Free energy of the Blume–Capel model on the hexagonal diamond lattice with two types of bond

The infinite hexagonal diamond lattice has sites A, B, C and D in each cell (x,y,z). With a bare letter meaning cell 0, the bonds of type 1 are the translates of A–B, A–B(−1,0,0), A–B(0,−1,0), C–D, C–D(1,0,0) and C–D(0,1,0); those of type 2 are the translates of A–D(0,0,−1) and B–C. Each site has a spin σ = +1, 0 or −1. The Boltzmann weight has a factor (1/3)^(σᵢσⱼ) for each bond of type 1, 2^(σᵢσⱼ) for each bond of type 2 and (1/6)^(σᵢ²) for each site. Z sums these weights on a box of N sites with free boundaries. Bound p = lim (ln Z)/N, which is −βf per site.

Bounds are rounded outwards (lower ones down, upper ones up), and the gaps between them come from the printed numbers.

Give the states +, 0, − independent probabilities (1/469, 93/469, 375/469) on A and D; (375/469, 93/469, 1/469) on B and C. By Gibbs–Bogoliubov, p is at least any state's entropy plus its mean log weight, here 0.51280 − 0.95387 ln(1/3) + 0.31796 ln 2 + 0.80171 ln(1/6), so p ≥ 0.3446.

Order the sites by z, then y, then x, then letter, and write the weight as a product of one factor W per site, which depends on that site and on a few earlier ones, its shield. Summing over the last site turns its W into a number R(shield), and so on backwards, so each site multiplies Z by between min R and max R. Moving a positive factor from some sites in one W to their translates in another leaves p unchanged, and can make R more even. Each site is numbered 0, and its shield 1, 2, … is the first k of its list, but always includes those before the semicolon, with which it interacts.
A: B(−1,0,0), B(0,−1,0), D(0,0,−1); B(1,−1,0), D(0,1,−1), D(1,0,−1), C(−1,0,0), C(1,−1,0)
B: A; B(1,−1,0), D(0,1,−1), D(1,0,−1), C(−1,0,0), C(1,−1,0), C(0,−1,0), D(1,1,−1)
C: B; C(−1,0,0), C(1,−1,0), C(0,−1,0), C(2,−1,0), D(1,1,−1), D(1,−1,0), D(0,1,−1)
D: C, C(−1,0,0), C(0,−1,0); D(−1,0,0), D(1,−1,0), D(0,−1,0), C(1,−1,0), D(2,−1,0)
Shield states are listed up to reversing all spins.

With nothing moved, only the sites that interact with site 0 matter.
A: W = (1/3)^(σ₀σ₁ + σ₀σ₂) · 2^(σ₀σ₃) · (1/6)^(σ₀²), so R(+++) = 193/108, R(++0) = 68/27, R(++−) = 1/108 + 1 + 3 = 433/108, R(+0+) = R(0++) = 49/36, R(+00) = R(0+0) = 14/9, R(+0−) = R(0+−) = 73/36, R(+−+) = R(+−−) = R(00+) = 17/12, R(+−0) = R(000) = 2×1/6 + 1 = 4/3.
B: W = (1/3)^(σ₀σ₁) · (1/6)^(σ₀²), so R(+) = 1/18 + 1 + 1/2 = 14/9, R(0) = 2×1/6 + 1 = 4/3.
C: W = 2^(σ₀σ₁) · (1/6)^(σ₀²), so R(+) = 1/3 + 1 + 1/12 = 17/12, R(0) = 2×1/6 + 1 = 4/3.
D: W = (1/3)^(σ₀σ₁ + σ₀σ₂ + σ₀σ₃) · (1/6)^(σ₀²), so R(+++) = 1/162 + 1 + 9/2 = 446/81, R(++0) = R(+0+) = R(0++) = 1/54 + 1 + 3/2 = 68/27, R(+0−) = R(+−0) = R(0+−) = R(000) = 2×1/6 + 1 = 4/3, and otherwise R = 14/9.
Hence 4/3 × 4/3 × 4/3 × 4/3 ≤ e^(4p) ≤ 433/108 × 14/9 × 17/12 × 446/81, and 0.287 ≤ p ≤ 0.972.

At k = 1, move factors from 1 of D to 0 of C; 2 of D to 0 of C and 3 of D to 0 of C.
A: W = (1/3)^(σ₀σ₁ + σ₀σ₂) · 2^(σ₀σ₃) · (1/6)^(σ₀²), so R(+++) = 193/108, R(++0) = 68/27, R(++−) = 1/108 + 1 + 3 = 433/108, R(+0+) = R(0++) = 49/36, R(+00) = R(0+0) = 14/9, R(+0−) = R(0+−) = 73/36, R(+−+) = R(+−−) = R(00+) = 17/12, R(+−0) = R(000) = 2×1/6 + 1 = 4/3.
B: W = (1/3)^(σ₀σ₁) · (1/6)^(σ₀²), so R(+) = 1/18 + 1 + 1/2 = 14/9, R(0) = 2×1/6 + 1 = 4/3.
C: W = 2^(σ₀σ₁) · (1/6)^(σ₀²) · (6/5)^(3σ₀²), so R(+) = 72/125 + 1 + 18/125 = 43/25, R(0) = 2×36/125 + 1 = 197/125.
D: W = (1/3)^(σ₀σ₁ + σ₀σ₂ + σ₀σ₃) · (1/6)^(σ₀²) · (5/6)^(σ₁² + σ₂² + σ₃²), so R(+++) = 0.00357 + 0.57870 + 2.60417 ≈ 3.186, R(++0) = R(+0+) = R(0++) = 0.013 + 0.694 + 1.042 = 1.749, R(++−) = R(+−+) = R(+−−) = 0.03215 + 0.57870 + 0.28935 = 0.9002, R(+00) = R(0+0) = R(00+) = 0.046 + 0.833 + 0.417 = 1.296, R(+0−) = R(+−0) = R(0+−) = 2×0.11574 + 0.69444 ≈ 0.9259, R(000) = 2×0.1667 + 1 ≈ 1.333.
Hence, rounding outwards, 4/3 × 4/3 × 197/125 × 0.9002 ≤ e^(4p) ≤ 433/108 × 14/9 × 43/25 × 3.187, and 0.231 ≤ p ≤ 0.883.

At k = 3, move factors from 2 of A to 0 of B; 2 of D to 0 of C; 1,2 of A to 0,2 of B; 2,3 of A to 0,3 of B; 1,2 of D to 0,2 of C and 2,3 of D to 0,3 of C.
A: W = (1/3)^(σ₀σ₁ + σ₀σ₂) · 2^(σ₀σ₃) · (1/6)^(σ₀²) · (5/6)^(σ₂²) · (3/4)^(σ₁σ₂) · (5/4)^(σ₂σ₃), so R(+++) = 1.396, R(++0) = 1.574, R(++−) = 2.005, R(+0+) = 1.361, R(+00) = 1.556, R(+0−) = 0.028 + 2 = 2.028, R(+−+) = 0.296 + 0.889 + 0.074 = 1.259, R(+−0) = 1.481, R(+−−) = 1.968, R(0++) = 1.418, R(0+0) = 1.296, R(0+−) = 1.352, R(00+) = 1.417, R(000) = 1.333.
B: W = (1/3)^(σ₀σ₁) · (1/6)^(σ₀²) · (6/5)^(σ₀²) · (4/3)^(σ₀σ₂) · (4/5)^(σ₀σ₃), so R(+++) = 1.634, R(++0) = 1.539, R(++−) = 1.471, R(+0+) = 1.803, R(+00) = 1.667, R(+0−) = 1.563, R(+−+) = 0.040 + 2 = 2.040, R(+−0) = 1.850, R(+−−) = 1.703, R(0++) = 1.401, R(0+0) = 1.417, R(0+−) = 1.453, R(00+) = 1.410, R(000) = 2×0.200 + 1 = 1.400.
C: W = 2^(σ₀σ₁) · (1/6)^(σ₀²) · (6/5)^(σ₀²) · (4/3)^(σ₀σ₂ + σ₀σ₃), so R(+++) = 32/45 + 1 + 9/160 = 509/288, R(++0) = R(+0+) = 193/120, R(++−) = R(+00) = R(+−+) = 3/2, R(+0−) = R(+−0) = 43/30, R(+−−) = 101/72, R(0++) = 1057/720, R(0+0) = R(00+) = 17/12, R(0+−) = R(000) = 2×1/5 + 1 = 7/5.
D: W = (1/3)^(σ₀σ₁ + σ₀σ₂ + σ₀σ₃) · (1/6)^(σ₀²) · (5/6)^(σ₂²) · (3/4)^(σ₁σ₂ + σ₂σ₃), so R(+++) = 5/1728 + 15/32 + 135/64 = 1115/432, R(++0) = R(0++) = 85/54, R(++−) = R(+−−) = R(0+0) = 5/108 + 5/6 + 5/12 = 35/27, R(+0+) = 68/27, R(+00) = R(00+) = 14/9, R(+0−) = R(000) = 4/3, R(+−+) = 560/243, R(+−0) = R(0+−) = 40/27.
Hence, rounding outwards, 1.259 × 1.400 × 7/5 × 35/27 ≤ e^(4p) ≤ 2.028 × 2.040 × 509/288 × 1115/432, and 0.290 ≤ p ≤ 0.735.

Next, arbitrary moved factors are optimized for each side separately, the lower one by a local search, which tries breaking the symmetry only up to k = 7. The upper bound is then the Markov entropy decomposition, which replaces the entropy per site by that of a site given its shield. Gaps are relative to Δ = p + 0.0959, the gain over uniformly random states, which is 0.500 at the midpoint of the best bounds.
k | shield states | p ≥ | p ≤ | gap/Δ | time
1 | 32 | 0.350 | 0.596 | 49% | 0.3 s
2 | 38 | 0.356 | 0.515 | 32% | 0.4 s
3 | 56 | 0.374 | 0.511 | 27% | 0.5 s
4 | 164 | 0.381 | 0.462 | 16% | 0.6 s
5 | 488 | 0.381 | 0.447 | 13% | 1 s
6 | 1,460 | 0.381 | 0.439 | 12% | 3 s
7 | 4,376 | 0.381 | 0.431 | 10% | 14 s
8 | 13,124 | 0.381 | 0.428 | 9.4% | 18 s

The Bethe approximation, 0.3957, is not excluded by the bounds. At k = 5, the upper bound is 0.972 with nothing moved, 0.596 with one-site factors, 0.450 with pairs and 0.447 with triples, as with all factors.

The local distribution that attains the k = 8 upper bound has, uncertified, ⟨σᵢσⱼ⟩ = −0.356 on type 1, ⟨σᵢσⱼ⟩ = 0.320 on type 2 and ⟨σᵢ²⟩ = 0.565, against −0.636, 0.636 and 0.802 in the product state. With the weight (1/6)^(σᵢ²) changed to w^(σᵢ²), the bounds on p are these.
w | product state ≥ | k = 5 ≥ | k = 5 ≤
1/20 | 0.095 | 0.1053 | 0.1072
1/10 | 0.182 | 0.216 | 0.234
1/8 | 0.223 | 0.271 | 0.308
1/6 | 0.344 | 0.381 | 0.447
1/5 | 0.496 | 0.511 | 0.563
1/4 | 0.693 | 0.703 | 0.732
2/5 | 1.128 | 1.1326 | 1.1423